Grand potential of free fermions on the edge-decorated diamond lattice with two types of bond at T = 1/2

The infinite edge-decorated diamond lattice has sites A to F in each cell (r₁,r₂,r₃). With a bare letter meaning cell 0, the bonds of type 1 are the translates of A–B, B–C, B–D and B–E(−1,0,0); those of type 2 are the translates of A–F(0,0,−1), C–F(0,−1,0), D–F and E–F. Spinless fermions hop with the one-particle matrix h, whose elements are −3 on type 1 and −1 on type 2, at zero chemical potential. With Boltzmann's constant 1, bound W = −T ln 2 − Ω, where Ω is the grand potential per site.

Bounds are rounded outwards (lower ones down, upper ones up), and the gaps between them come from the printed numbers.

Over h's eigenvalues ε, Ω = ⟨ε⟩/2 − T⟨ln 2cosh(ε/2T)⟩. So W is the mean of g(x) = (1/2) ln cosh(√x) over the spectrum of x = h². As a sum of T ln(1 + x/ν²) over Matsubara frequencies ν, g has derivatives of alternating sign. The absolute entries of h map the site weights (1, 2, 1, 1, 1, 1) to (7, 12, 7, 7, 7, 4), at most 7 times as much, so x ≤ 49.

Summing the squares in a row of hᵏ gives the diagonal of h²ᵏ.
At A, C, D and E, h²: 3² + 1² = 10; h⁴: 10² + 3×9² + 3×1² = 346; h⁶: 111² + 13² + 3×9² + 3×3² = 12760; h⁸: 346² + 3×342² + 3×22² + 18×9² = 473518.
At B, h²: 4×3² = 36; h⁴: 36² + 4×3² = 1332; h⁶: 4×111² + 12×3² = 49392; h⁸: 1332² + 4×120² + 12×9² = 1832796.
At F, h²: 4×1² = 4; h⁴: 4² + 4×3² = 52; h⁶: 4×13² + 12×9² = 1648; h⁸: 4×120² + 52² + 12×9² = 61276.

For k = 0, 1, …, the moments mₖ = ⟨xᵏ⟩ begin 1, 40/3, 1384/3, 51040/3, 1894072/3, 70367200/3, 2615999104/3, 97316354560/3. The means of (49 − x)xᵏ begin 107/3, 192, 5592, 202296, 7480776, 277331232.

A Gauss, Radau or Lobatto rule replaces the spectrum by a few weighted nodes with the same moments up to order K, fixing none, one or both ends of x's range as nodes. The others are the roots of a polynomial that is orthogonal under the weight which vanishes at those ends. The rule integrates a Hermite interpolant of g, whose remainder has one sign, so rules with a node at 0 give lower bounds and the others upper bounds.
K = 1: Lobatto gives (107/147) g(0) + (40/147) g(49), so W ≥ 0.858.
   Gauss gives g(40/3), so W ≤ 1.480.
K = 2: Radau gives (319/519) g(0) + (200/519) g(173/5), so W ≥ 0.999.
   Radau gives 0.81773 g(576/107) + 0.18227 g(49) ≈ 0.669 + 0.575, so W ≤ 1.244.
K = 3: Lobatto gives 0.59335 g(0) + 0.33169 g(233/8) + (584/7791) g(49) ≈ 0 + 0.780 + 0.236, so W ≥ 1.016.
   Gauss, from the roots of 319x² − 12220x + 15768, gives 0.6633 g(1.337) + 0.3367 g(36.97) ≈ 0.185 + 0.907, so W ≤ 1.092.
K = 4: Radau, from the roots of 73x² − 2965x + 9441, gives 0.37973 g(0) + 0.28824 g(3.483) + 0.33203 g(37.13) ≈ 0 + 0.172 + 0.897, so W ≥ 1.069.
   Radau, from the roots of 20323x² − 767695x + 946296, gives 0.6602 g(1.276) + 0.3327 g(36.50) + 0.007096 g(49) ≈ 0.177 + 0.890 + 0.022, so W ≤ 1.089.
K = 5: Lobatto, from the roots of 4381x² − 176545x + 525942, gives 0.36322 g(0) + 0.30383 g(3.240) + 0.33208 g(37.06) + 0.00086849 g(49) ≈ 0 + 0.1722 + 0.8957 + 0.0027, so W ≥ 1.0706.
   Gauss, from the roots of 239x³ − 10944x² + 78283x − 61128, gives 0.6047 g(0.8893) + 0.064355 g(7.7395) + 0.330915 g(37.1621) ≈ 0.11825 + 0.06734 + 0.89396, so W ≤ 1.0796.
K = 6: Radau, from the roots of 1415x³ − 108601x² + 2242760x − 6027417, gives 0.35693 g(0) + 0.30953 g(3.1476) + 0.12461 g(35.80) + 0.20893 g(37.802) ≈ 0 + 0.17169 + 0.32960 + 0.56988, so W ≥ 1.0711.
   Radau, from the roots of 3120170x³ − 130679309x² + 561301875x − 230163768, gives 0.48958 g(0.45845) + 0.17796 g(4.3388) + 0.331816 g(37.0849) + 0.0006406 g(49) ≈ 0.05229 + 0.12504 + 0.89534 + 0.00202, so W ≤ 1.0747.

Gaps are relative to the last row's midpoint, W ≈ 1.07, and some odd K are skipped.
K | W ≥ | W ≤ | gap/W
6 | 1.0711 | 1.0747 | 0.34%
7 | 1.07123 | 1.07188 | 0.061%
8 | 1.07157 | 1.07184 | 0.025%
10 | 1.071620 | 1.071690 | 0.0065%
12 | 1.0716287 | 1.0716342 | 0.00051%
14 | 1.0716298 | 1.0716316 | 0.00017%
These rules and 14 exact moments took 0.8 s. The high-temperature series begins 10/3 − 173/9 + 5104/27 − 4024903/1890 ≈ −1956, with growing terms. Over a range of T, K = 8 gives:
T | W ≥ | W ≤
2 | 0.642779 | 0.642780
1 | 0.893189 | 0.893193
1/2 | 1.07157 | 1.07184
1/4 | 1.1799 | 1.1832
1/8 | 1.236 | 1.249

The derivatives of ½√x tanh(√x/2T) and of √x alternate too. At K = 14, the first gives the energy −1.276234 ≤ ⟨H − μN⟩ ≤ −1.276216 per site, hence for the entropy s = (⟨H − μN⟩ − Ω)/T, 0.283938 ≤ s ≤ 0.283979. The second gives −1.310 ≤ Ω ≤ −1.295 at T = 0.